Glauber dynamics of the Ising antiferromagnet on the rectangular lattice

Every site of the rectangular lattice (each site has 2 horizontal bonds and 2 vertical bonds) has a spin + or −. A configuration's weight has a factor 5/6 per horizontal bond with equal spins and 1/2 per vertical bond with equal spins. At rate 1 each site is redrawn given the rest. Bound the generator's least nonzero decay rate Δ, for all large periodic systems whose sides are multiples of 6 cells.

All bounds and ranges are rounded outwards (lower limits down, upper ones up). The percentage width comes from the printed bounds.

Dobrushin's bound. A one-site difference between two coupled copies heals at rate 1. It spreads to a neighbour no faster than its influence, the total variation by which it changes that neighbour's law. So Δ ≥ 1 − Σ influence. Throughout, outside neighbours are treated as independent, even if shared or adjacent, which only adds cases. A site's law, as one neighbour (the partner) changes, with one row for each value of its odds:
other neighbours | odds +:− without the partner | P(+) if the partner is +, − | influence (decimals rounded up)
horizontal bond:
horizontal +, vertical ++ | 5:24 | 25/169, 1/5 | 44/845
horizontal +, vertical +− | 5:6 | 25/61, 1/2 | 11/122
horizontal +, vertical −− | 10:3 | 25/34, 4/5 | 11/170
horizontal −, vertical ++ | 3:10 | 1/5, 9/34 | 11/170
horizontal −, vertical +− | 6:5 | 1/2, 36/61 | 11/122
horizontal −, vertical −− | 24:5 | 4/5, 144/169 | 44/845
vertical bond:
horizontal ++, vertical + | 25:72 | 25/169, 25/61 | 0.2620
horizontal ++, vertical − | 25:18 | 25/61, 25/34 | 675/2074
horizontal +−, vertical + | 1:2 | 1/5, 1/2 | 3/10
horizontal +−, vertical − | 2:1 | 1/2, 4/5 | 3/10
horizontal −−, vertical + | 18:25 | 9/34, 36/61 | 675/2074
horizontal −−, vertical − | 72:25 | 36/61, 144/169 | 0.2620
With the largest influences rounded up, 1 − (2·11/122 + 2·0.3255) gives Δ ≥ 0.168.

Pairs. Minus the generator is a sum H of projectors hₓ = 1 − (conditional average over site x), which commute unless adjacent, so H² ≥ H + Σ{h,h′} over bonds. Also {h,h′} ≥ −c(h + h′), with c the two sites' maximal correlation given the rest. The largest distinct values:
bond | their odds without each other | joint weights | c²
horizontal | 5:6, 5:6 | [[25,36], [36,36]] | 396²/(61·72·61·72) = 121/14884
vertical | 25:18, 25:18 | [[625,900], [900,324]] | 607500²/(1525·1224·1525·1224) = 0.1059
So the largest c on each bond equals the largest influence, and this gains nothing on Dobrushin.

The coefficient of h may depend on the other sites, which h leaves alone. An exact check shows {h,h′} + ah + a′h′ ≥ 0 with these a, listed by the site's odds without its partner, for partner +, −:
vertical bond: 25:72 → 0.33, 0.246; 72:25 → 0.246, 0.33; 25:18 → 0.337, 0.317; 1:2 → 0.323, 0.291; 2:1 → 0.291, 0.323; 18:25 → 0.317, 0.337
horizontal bond: 5:24 → 0.053, 0.053; 10:3 → 0.065, 0.065; 6:5 → 0.091, 0.091; 24:5 → 0.053, 0.053; 5:6 → 0.091, 0.091; 3:10 → 0.065, 0.065
Over its bonds, a site's a add up, for example, to 0.246 + 0.337 + 2·0.091 = 0.765 amid horizontal ++, vertical +−; 2·0.323 + 0.053 + 0.065 = 0.764 amid horizontal +−, vertical ++; 0.291 + 0.291 + 0.091 + 0.091 = 0.764 amid horizontal +−, vertical +−; 2·0.317 + 2·0.065 = 0.764 amid horizontal ++, vertical −−; 2·0.323 + 0.065 + 0.053 = 0.764 amid horizontal +−, vertical −−; 2·0.317 + 2·0.065 = 0.764 amid horizontal −−, vertical ++; 0.246 + 0.337 + 2·0.091 = 0.765 amid horizontal −−, vertical +−; 2·0.33 + 2·0.053 = 0.766 amid horizontal −−, vertical −−. The largest possible sum is 0.766, so Δ ≥ 0.234.

Clusters. A semidefinite program shares the products in H² among the bonds and the connected sets of k sites, so that each set's Σb{h,h′} + Σah is ≥ 0 for every boundary. Then Δ ≥ 1 − Σa, summed over the sets that contain a site.
k | shapes | boundary cases | Δ ≥ (each a constant) | Δ ≥ (each a depends on the neighbours) | unknowns in the latter | seconds
2 | 2 | 42 | 0.168 | 0.237 | 24 | 0.03
3 | 3 | 312 | 0.205 | 0.249 | 113 | 0.4
4 | 9 | 2428 | 0.234 | 0.254 | 359 | 26
Without the positive products of non-neighbours, k = 4 gives 0.253.

Upper bound. Δ ≤ ⟨H²⟩/⟨H⟩ for any test function. Take Σεₓuₓ, with u = 1, −1 on +, − and ε alternating in sign. With dₓ = hₓuₓ, the ratio is 1 + 2Σ_bonds Re(ε*ε′)⟨dd′⟩/Σ_sites |ε|²⟨d²⟩. Each average lies between its extremes over all boundary conditions of a surrounding patch:
patch | ⟨d²⟩ | ⟨dd′⟩ horizontal | ⟨dd′⟩ vertical | Δ ≤
8 sites (0.01 s) | 0.722 to 0.819 | 0.0482 to 0.0621 | 0.21 to 0.244 | 0.370
10 sites (0.01 s) | 0.733 to 0.813 | 0.0493 to 0.0614 | 0.215 to 0.239 | 0.350
14 sites (0.02 s) | 0.761 to 0.794 | 0.0529 to 0.0587 | 0.22 to 0.235 | 0.313
20 sites (0.5 s) | 0.771 to 0.789 | 0.0547 to 0.0575 | 0.226 to 0.232 | 0.289
Per cell, the last is 1 + (−2·0.0547 − 2·0.226)/(0.789). So 0.254 ≤ Δ ≤ 0.289, a width of 12% of the upper bound.